Proving Temple's hypothesis for ¹Ag, ³Bu and ¹Bu in Li₂H₂⁶⁺ (R × 3R/2 rectangle, R = 1.25 bohr)

Two electrons move in the continuum around fixed nuclei: Li(1), H(1), Li(2) and H(2) go round a rectangle, whose side Li(1)–H(1) is R and whose side H(1)–Li(2) is 3R/2, where R = 1.25. In atomic units Ĥ = h₁ + h₂ + 1/r₁₂, with h = −∇²/2 − 3/r_Li(1) − 1/r_H(1) − 3/r_Li(2) − 1/r_H(2). Energies omit the nuclear repulsion, 2·3/1.25 + 2·3/1.875 + 1/2.2535 + 9/2.2535 ≈ 12.438. The point group is C2h, with Li(1) at (1.13, 0, 0), H(1) at (0.43, 1.04, 0), Li(2) at (−1.13, 0, 0) and H(2) at (−0.43, −1.04, 0). In each of the sectors ¹Ag (totally symmetric), ³Bu (transforming like x) and ¹Bu, the levels are E₀ ≤ E₁ ≤ …, with each multiplet counted once. How much repulsion must a bound on E₁ keep for Temple's inequality to bound E₀?

Bounds are rounded outwards (lower ones and ρ down, upper ones up). Gaps and widths come from the printed numbers, and the gaps are rounded up.

For a normalized ψ of K symmetrized correlated Gaussians, λ = ⟨Ĥ⟩ is an upper bound and r = (Ĥ − λ)ψ is the residual. If λ < ρ ≤ E₁, then (Ĥ − E₀)(Ĥ − ρ) ≥ 0, which gives Temple's E₀ ≥ λ − ‖r‖²/(ρ − λ). Even with half its kinetic energy, h is certified to stay above −14. So with T the electrons' kinetic energy and any s > 0, Ĥ + c ≥ (T + s)/2 for c = 28 + s/2. Dividing the product by Ĥ + c discounts the residual's short wavelengths, and gives the weighted bound E₀ ≥ λ − μ(ρ + c)/(ρ − λ) for a certified μ ≥ 2⟨r|(T + s)⁻¹|r⟩. Both norms are rounded up far enough to cover the rounding of λ.

The states of h below −1.49 are counted by the eigenvalues above 1 of its Birman–Schwinger kernel. Expanding that in 2024 Sturmians, with a bound on the rest, shows that eigenvalue number 29 is at most 0.978, so there are only 28: 9×ag + 10×bu + 5×au + 4×bg. Gaussian orbitals |i⟩ approximate those, and 3×bu + au + 3×ag + bg more, marked °, allow for correlation. Bounds on their residuals prove h ≥ Σ eᵢ|i⟩⟨i| − 1.49(1 − P), where P projects on all 36. These are the main ones used below, with their radius about the centre of charge, their mean inverse distance from each kind of centre (which shows where they sit) and their e:

orbital | √⟨r²⟩ | ⟨1/r_Li(1)⟩ | ⟨1/r_H(1)⟩ | e
1ag | 1.19 | 1.66 | 0.71 | −7.286
1bu | 1.23 | 1.75 | 0.68 | −7.144
2ag | 1.19 | 0.94 | 0.91 | −4.468
2bu | 1.39 | 0.70 | 1.00 | −4.274
3ag | 1.7 | 0.70 | 0.77 | −3.394
4ag | 2.0 | 0.62 | 0.53 | −3.102
3bu | 2.3 | 0.64 | 0.47 | −2.893
4bu | 1.8 | 0.74 | 0.65 | −2.560
5bu | 2.5 | 0.50 | 0.54 | −2.286
13bu° | 2.4 | 1.45 | 0.55 | −0.435

Without repulsion a configuration has its bare energy, the sum of its e. A state with an electron outside P is only known to lie above −7.286 − 1.49 = −8.776, a ceiling on every bound from these orbitals. Bazley's projection restores part of the repulsion: by Cauchy–Schwarz, 1/r₁₂ is at least the operator that is (Q r₁₂ Q)⁻¹ on a set Q of configurations and 0 elsewhere, so that replacement lowers every level. A bound is set either by an eigenvalue of the matrix inside Q or by something left outside. Q starts from the lowest two configurations. Each later step adds the lowest one outside if that holds the bound down, and otherwise the one that gains most at that step. The first few give a certificate: with their bare energies D on a diagonal and a rounded matrix M ≥ Q r₁₂ Q, completing squares in D + M⁻¹ − x leaves as many negative ones as there are eigenvalues below x. That is done with the exact M⁻¹ and shown rounded, without terms under 0.0005, and rounding M and x can leave it a little below the table's row for the same configurations. The conclusions use each table's last row, and not these short certificates. Each table also shows how far below λ the two bounds on E₀ fall with that ρ, rounded up.

¹Ag has 12·13/2 (ag⊗ag) + 13·14/2 (bu⊗bu) + 6·7/2 (au⊗au) + 5·6/2 (bg⊗bg) = 205 configurations. With K = 256 (100 s), λ = −13.9647027, ‖r‖² = 0.304, s = 5, c = 30.5 and μ = 2.37×10⁻⁶.

added to Q | its bare energy | ρ set by | ρ | ρ − λ | Temple gap | weighted gap
nothing |  | (1bu)² | −14.288 | −0.3232973 | no bound | no bound
(1ag)² | −7.286 − 7.286 = −14.572 | Q's matrix | −13.891 | 0.0737027 | 4.13 | 0.0005341
(1bu)² | −7.144 − 7.144 = −14.288 | Q's matrix | −13.066 | 0.8987027 | 0.339 | 0.0000460
1ag 2ag | −7.286 − 4.468 = −11.754 | Q's matrix | −13.033 | 0.9317027 | 0.327 | 0.0000445
1bu 3bu | −7.144 − 2.893 = −10.037 | Q's matrix | −13.020 | 0.9447027 | 0.322 | 0.0000439
1ag 4ag | −7.286 − 3.102 = −10.388 | Q's matrix | −13.010 | 0.9547027 | 0.319 | 0.0000435
1bu 13bu° | −7.144 − 0.435 = −7.579 | Q's matrix | −13.001 | 0.9637027 | 0.316 | 0.0000431
all 205 |  | Q's matrix | −12.876 | 1.0887027 | 0.280 | 0.0000384

In this order it takes one configuration to lift ρ above λ. For the first three, with x = −13.037:

rows of M | rows of M⁻¹, to four decimals | diagonal of D + M⁻¹ − x
1.468  −0.738  0.064 | 0.9110  0.4627  0.0634 | −0.6240
−0.738  1.499  −0.334 | 0.4627  0.9365  0.1867 | −0.3145
0.064  −0.334  1.517 | 0.0634  0.1867  0.6976 | 1.9806

The quadratic form is about 1.981(v₃ + 0.032v₁ + 0.094v₂)² − 0.626(v₁ − 0.730v₂)² + 0.0010v₂². Outside Q nothing is below 1bu 2bu at −11.418, so E₁ ≥ −13.037, against the table's −13.033.

³Bu has 12·13 (ag⊗bu) + 6·5 (au⊗bg) = 186 configurations. With K = 256 (100 s), λ = −13.94684626, ‖r‖² = 0.333, s = 5, c = 30.5 and μ = 1.35×10⁻⁶.

added to Q | its bare energy | ρ set by | ρ | ρ − λ | Temple gap | weighted gap
nothing |  | 1bu 2ag | −11.612 | 2.33484626 | 0.143 | 0.00001093
1ag 1bu | −7.286 − 7.144 = −14.430 | 1bu 2ag | −11.612 | 2.33484626 | 0.143 | 0.00001093
1bu 2ag | −7.144 − 4.468 = −11.612 | 1ag 2bu | −11.560 | 2.38684626 | 0.140 | 0.00001072
1ag 2bu | −7.286 − 4.274 = −11.560 | Q's matrix | −11.040 | 2.90684626 | 0.115 | 0.00000904
1bu 3ag | −7.144 − 3.394 = −10.538 | Q's matrix | −11.033 | 2.91384626 | 0.115 | 0.00000902
1ag 4bu | −7.286 − 2.560 = −9.846 | Q's matrix | −11.029 | 2.91784626 | 0.115 | 0.00000901
1ag 5bu | −7.286 − 2.286 = −9.572 | Q's matrix | −11.024 | 2.92284626 | 0.114 | 0.00000900
all 186 |  | Q's matrix | −10.999 | 2.94784626 | 0.113 | 0.00000894

Dropping the repulsion already gives ρ > λ. For the first three, with x = −11.041:

rows of M | rows of M⁻¹, to four decimals | diagonal of D + M⁻¹ − x
2.223  −0.272  0.013 | 0.4590  0.0750  0.0022 | −2.9300
−0.272  1.669  −0.131 | 0.0750  0.6149  0.0448 | 0.0439
0.013  −0.131  1.778 | 0.0022  0.0448  0.5657 | 0.0467

The quadratic form is about −2.930(v₁ − 0.026v₂ − 0.001v₃)² + 0.0467(v₃ + 0.959v₂)² + 0.0028v₂². Outside Q nothing is below 1bu 3ag at −10.538, so E₁ ≥ −11.041, against the table's −11.040.

¹Bu has 12·13 (ag⊗bu) + 6·5 (au⊗bg) = 186 configurations. With K = 256 (100 s), λ = −12.7433952, ‖r‖² = 0.346, s = 5, c = 30.5 and μ = 4.34×10⁻⁶.

added to Q | its bare energy | ρ set by | ρ | ρ − λ | Temple gap | weighted gap
nothing |  | 1bu 2ag | −11.612 | 1.1313952 | 0.306 | 0.0000725
1ag 1bu | −7.286 − 7.144 = −14.430 | 1bu 2ag | −11.612 | 1.1313952 | 0.306 | 0.0000725
1bu 2ag | −7.144 − 4.468 = −11.612 | 1ag 2bu | −11.560 | 1.1833952 | 0.293 | 0.0000695
1ag 2bu | −7.286 − 4.274 = −11.560 | Q's matrix | −10.997 | 1.7463952 | 0.199 | 0.0000485
1bu 3ag | −7.144 − 3.394 = −10.538 | Q's matrix | −10.986 | 1.7573952 | 0.197 | 0.0000482
1ag 5bu | −7.286 − 2.286 = −9.572 | Q's matrix | −10.980 | 1.7633952 | 0.197 | 0.0000481
2ag 2bu | −4.468 − 4.274 = −8.742 | Q's matrix | −10.975 | 1.7683952 | 0.196 | 0.0000480
all 186 |  | Q's matrix | −10.946 | 1.7973952 | 0.193 | 0.0000473

Dropping the repulsion already gives ρ > λ. For the first three, with x = −10.997:

rows of M | rows of M⁻¹, to four decimals | diagonal of D + M⁻¹ − x
0.746  −0.201  −0.027 | 1.3933  0.1906  0.0398 | −2.0397
−0.201  1.500  −0.148 | 0.1906  0.6987  0.0656 | 0.0837
−0.027  −0.148  1.656 | 0.0398  0.0656  0.6104 | 0.0474

The quadratic form is about −2.040(v₁ − 0.093v₂ − 0.019v₃)² + 0.101(v₂ + 0.682v₃)² + 0.0009v₃². Outside Q nothing is below 1bu 3ag at −10.538, so E₁ ≥ −10.997.

Below, E₀ is enclosed by λ and the smallest gap. Separate Ritz calculations bound E₁ from above. The width of E₀'s enclosure is given relative to the ionization energy (the ion's ground energy, from a separate trial function, less this level's upper bound: −7.280 + 13.964 = 6.684 for ¹Ag, −7.280 + 13.946 = 6.666 for ³Bu, −7.280 + 12.743 = 5.463 for ¹Bu).

sector | leading configurations of E₀ → E₁ (uncertified) | E₀ | width | E₁ | E₁ − E₀
¹Ag | (1ag)² (62%) → (1bu)² (59%) | [−13.9647411, −13.9647027] | 0.00057% | [−12.876, −12.721] | [1.088, 1.244]
³Bu | 1ag 1bu (over 99%) → 1ag 2bu (56%) | [−13.94685520, −13.94684626] | 0.00013% | [−10.999, −10.977] | [2.947, 2.970]
¹Bu | 1ag 1bu (95%) → 1ag 2bu (75%) | [−12.7434425, −12.7433952] | 0.00087% | [−10.946, −10.910] | [1.797, 1.834]

The second Ritz value of ψ's Gaussians, −10.963 in ³Bu and −10.853 in ¹Bu, is above E₁ and would be a false ρ. The lowest triplet is ³Bu, as the same methods give ³Ag ≥ −11.082, ³Au ≥ −10.458 and ³Bg ≥ −10.321.